Positive operators on three qubits: is AB + BA ≥ 0?

X, Y, Z are Pauli matrices, and a string is a product of them. Show that A and B are nonnegative, and decide whether AB + BA ≥ 0, as it would be for numbers.
  (a) A = 7 − 2X₁ + Z₁X₃ − 4Z₂Z₃; B = 7 + X₁ − 4X₂ + 4X₁Z₂
  (b) A = 6 − 4X₁ + 3Z₁X₃ − Z₂Z₃; B = 8 + 4X₁ + 2X₂ − X₁Z₂
  (c) A = 5 + 2X₁ + 3Z₁X₃ + Z₂Z₃; B = 6 − X₁ − X₂ + 4X₁Z₂
  (d) A = 5 − X₁ + Z₁X₃ + 3Z₂Z₃; B = 10 + 4X₁ + 4X₂ + 4X₁Z₂

Bounds are rounded outwards (lower ones down, upper ones up).

(a) A sum Σ aP of mutually anticommuting strings squares to Σ a², so it is at least −√(Σ a²). Splitting the terms into such groups,
  Z₁X₃ − 4Z₂Z₃ ≥ −√(1 + 16) = −√17
  −2X₁ ≥ −2
and A ≥ 5 − √17 ≥ 0.87. Likewise
  −4X₂ + 4X₁Z₂ ≥ −√(16 + 16) = −4√2
  X₁ ≥ −1
and B ≥ 6 − 4√2 ≥ 0.34. If A and B commuted, that would settle it. But AB − BA = 2iY₁X₃ + 8iY₁Z₂X₃ + 32iY₂Z₃.

Anticommuting pairs drop out of the symmetric product: AB + BA = 94 + 16X₁X₂ − 16Z₂ − 14X₁ − 8Z₁X₂X₃ + 14Z₁X₃ − 8X₁Z₂Z₃ − 32X₁Z₃ − 56Z₂Z₃ − 56X₂ + 56X₁Z₂. The question is whether M = AB + BA = 94 + 2H is nonnegative, where H = 8X₁X₂ − 8Z₂ − 7X₁ − 4Z₁X₂X₃ + 7Z₁X₃ − 4X₁Z₂Z₃ − 16X₁Z₃ − 28Z₂Z₃ − 28X₂ + 28X₁Z₂.

Take the state (unnormalized, with Z = 1 on ↑):
  6|↑↑↑⟩ − 6|↑↑↓⟩ + 3|↑↓↑⟩ − 4|↑↓↓⟩ + 6|↓↑↑⟩ + 6|↓↑↓⟩ + 3|↓↓↑⟩ + 4|↓↓↓⟩ on sites 1, 2 and 3, with ⟨X₁⟩ = −7/97, ⟨X₂⟩ = 84/97, ⟨Z₂⟩ = ⟨X₁Z₂Z₃⟩ = 47/97, ⟨X₁X₂⟩ = −12/97, ⟨X₁Z₂⟩ = ⟨Z₂Z₃⟩ = 7/97, ⟨X₁Z₃⟩ = 1, ⟨Z₁X₃⟩ = −96/97, ⟨Z₁X₂X₃⟩ = −84/97
This gives ⟨H⟩ = 8·(−12/97) − 8·(47/97) − 7·(−7/97) − 4·(−84/97) + 7·(−96/97) − 4·(47/97) − 16 − 28·(7/97) − 28·(84/97) + 28·(7/97) = −4851/97 ≤ −50.0103. Then ⟨M⟩ = 94 + 2·(−4851/97) = −584/97 ≤ −6.0206, so the inequality is false. M's least eigenvalue (uncertified) is about −6.049.

(b) Grouping the terms,
  −4X₁ + 3Z₁X₃ ≥ −√(16 + 9) = −5
  −Z₂Z₃ ≥ −1
and A ≥ 0. Likewise
  2X₂ − X₁Z₂ ≥ −√(4 + 1) = −√5
  4X₁ ≥ −4
and B ≥ 4 − √5 ≥ 1.76. But AB − BA = 24iY₁X₃ − 6iY₁Z₂X₃ − 4iY₂Z₃.

Now AB + BA = 64 − 16X₁X₂ + 8Z₂ − 16X₁ + 12Z₁X₂X₃ + 48Z₁X₃ − 8X₁Z₂Z₃ + 2X₁Z₃ − 16Z₂Z₃ + 24X₂ − 12X₁Z₂. The question is whether M = AB + BA = 64 + 2H is nonnegative, where H = −8X₁X₂ + 4Z₂ − 8X₁ + 6Z₁X₂X₃ + 24Z₁X₃ − 4X₁Z₂Z₃ + X₁Z₃ − 8Z₂Z₃ + 12X₂ − 6X₁Z₂.

Take the state:
  2|↑↑↑⟩ − |↑↑↓⟩ − 5|↑↓↑⟩ + 6|↑↓↓⟩ − 2|↓↑↑⟩ − |↓↑↓⟩ + 5|↓↓↑⟩ + 6|↓↓↓⟩ on sites 1, 2 and 3, with ⟨X₁⟩ = ⟨X₁X₂⟩ = 4/33, ⟨X₂⟩ = −16/33, ⟨Z₂⟩ = −28/33, ⟨X₁Z₂⟩ = −7/33, ⟨X₁Z₃⟩ = −1, ⟨Z₁X₃⟩ = −32/33, ⟨Z₂Z₃⟩ = 7/33, ⟨X₁Z₂Z₃⟩ = 28/33, ⟨Z₁X₂X₃⟩ = 17/33
This gives ⟨H⟩ = −8·(4/33) + 4·(−28/33) − 8·(4/33) + 6·(17/33) + 24·(−32/33) − 4·(28/33) − 1 − 8·(7/33) + 12·(−16/33) − 6·(−7/33) = −1193/33 ≤ −36.1515. Then ⟨M⟩ = 64 + 2·(−1193/33) = −274/33 ≤ −8.3030, so the inequality is false. M's least eigenvalue is about −8.542.

(c) Grouping the terms,
  2X₁ + 3Z₁X₃ ≥ −√(4 + 9) = −√13
  Z₂Z₃ ≥ −1
and A ≥ 4 − √13 ≥ 0.39. Likewise
  −X₂ + 4X₁Z₂ ≥ −√(1 + 16) = −√17
  −X₁ ≥ −1
and B ≥ 5 − √17 ≥ 0.87. But AB − BA = −6iY₁X₃ + 24iY₁Z₂X₃ − 2iY₂Z₃.

Now AB + BA = 56 − 4X₁X₂ + 16Z₂ + 14X₁ − 6Z₁X₂X₃ + 36Z₁X₃ − 2X₁Z₂Z₃ + 8X₁Z₃ + 12Z₂Z₃ − 10X₂ + 40X₁Z₂. The question is whether M = AB + BA = 56 + 2H is nonnegative, where H = −2X₁X₂ + 8Z₂ + 7X₁ − 3Z₁X₂X₃ + 18Z₁X₃ − X₁Z₂Z₃ + 4X₁Z₃ + 6Z₂Z₃ − 5X₂ + 20X₁Z₂.

Take these blocks side by side:
  2|↑↑⟩ − 3|↑↓⟩ − 2|↓↑⟩ − 3|↓↓⟩ on sites 1 and 3, with ⟨X₁⟩ = 5/13, ⟨Z₃⟩ = −5/13, ⟨X₁Z₃⟩ = −1, ⟨Z₁X₃⟩ = −12/13
  |↑⟩ + 7|↓⟩ on site 2, with ⟨X₂⟩ = 7/25, ⟨Z₂⟩ = −24/25
A term's mean is the product of its parts' means in the blocks. This gives ⟨H⟩ = −2·(5/13)·(7/25) + 8·(−24/25) + 7·(5/13) − 3·(−12/13)·(7/25) + 18·(−12/13) − (−1)·(−24/25) + 4·(−1) + 6·(−24/25)·(−5/13) − 5·(7/25) + 20·(5/13)·(−24/25) ≤ −32.5723. Then ⟨M⟩ ≤ 56 + 2·(−32.5723) = −9.1446, so the inequality is false. M's least eigenvalue is about −9.242.

(d) Grouping the terms,
  Z₁X₃ + 3Z₂Z₃ ≥ −√(1 + 9) = −√10
  −X₁ ≥ −1
and A ≥ 4 − √10 ≥ 0.83. Likewise
  4X₂ + 4X₁Z₂ ≥ −√(16 + 16) = −4√2
  4X₁ ≥ −4
and B ≥ 6 − 4√2 ≥ 0.34. But AB − BA = 8iY₁X₃ + 8iY₁Z₂X₃ + 24iY₂Z₃.

Now AB + BA = 92 − 8X₁X₂ − 8Z₂ + 20X₁ + 8Z₁X₂X₃ + 20Z₁X₃ + 24X₁Z₂Z₃ + 24X₁Z₃ + 60Z₂Z₃ + 40X₂ + 40X₁Z₂. The question is whether M = AB + BA = 92 + 4H is nonnegative, where H = −2X₁X₂ − 2Z₂ + 5X₁ + 2Z₁X₂X₃ + 5Z₁X₃ + 6X₁Z₂Z₃ + 6X₁Z₃ + 15Z₂Z₃ + 10X₂ + 10X₁Z₂.

Take the state:
  7|↑↑↑⟩ − 3|↑↑↓⟩ − 5|↑↓↑⟩ + |↑↓↓⟩ − 7|↓↑↑⟩ − 3|↓↑↓⟩ + 5|↓↓↑⟩ + |↓↓↓⟩ on sites 1, 2 and 3, with ⟨X₁⟩ = −16/21, ⟨X₂⟩ = −19/21, ⟨Z₂⟩ = 8/21, ⟨X₁X₂⟩ = 16/21, ⟨X₁Z₂⟩ = −4/21, ⟨X₁Z₃⟩ = −1, ⟨Z₁X₃⟩ = −13/21, ⟨Z₂Z₃⟩ = 4/21, ⟨X₁Z₂Z₃⟩ = −8/21, ⟨Z₁X₂X₃⟩ = 11/21
This gives ⟨H⟩ = −2·(16/21) − 2·(8/21) + 5·(−16/21) + 2·(11/21) + 5·(−13/21) + 6·(−8/21) + 6·(−1) + 15·(4/21) + 10·(−19/21) + 10·(−4/21) = −515/21 ≤ −24.5238. Then ⟨M⟩ = 92 + 4·(−515/21) = −128/21 ≤ −6.0952, so the inequality is false. M's least eigenvalue is about −6.105.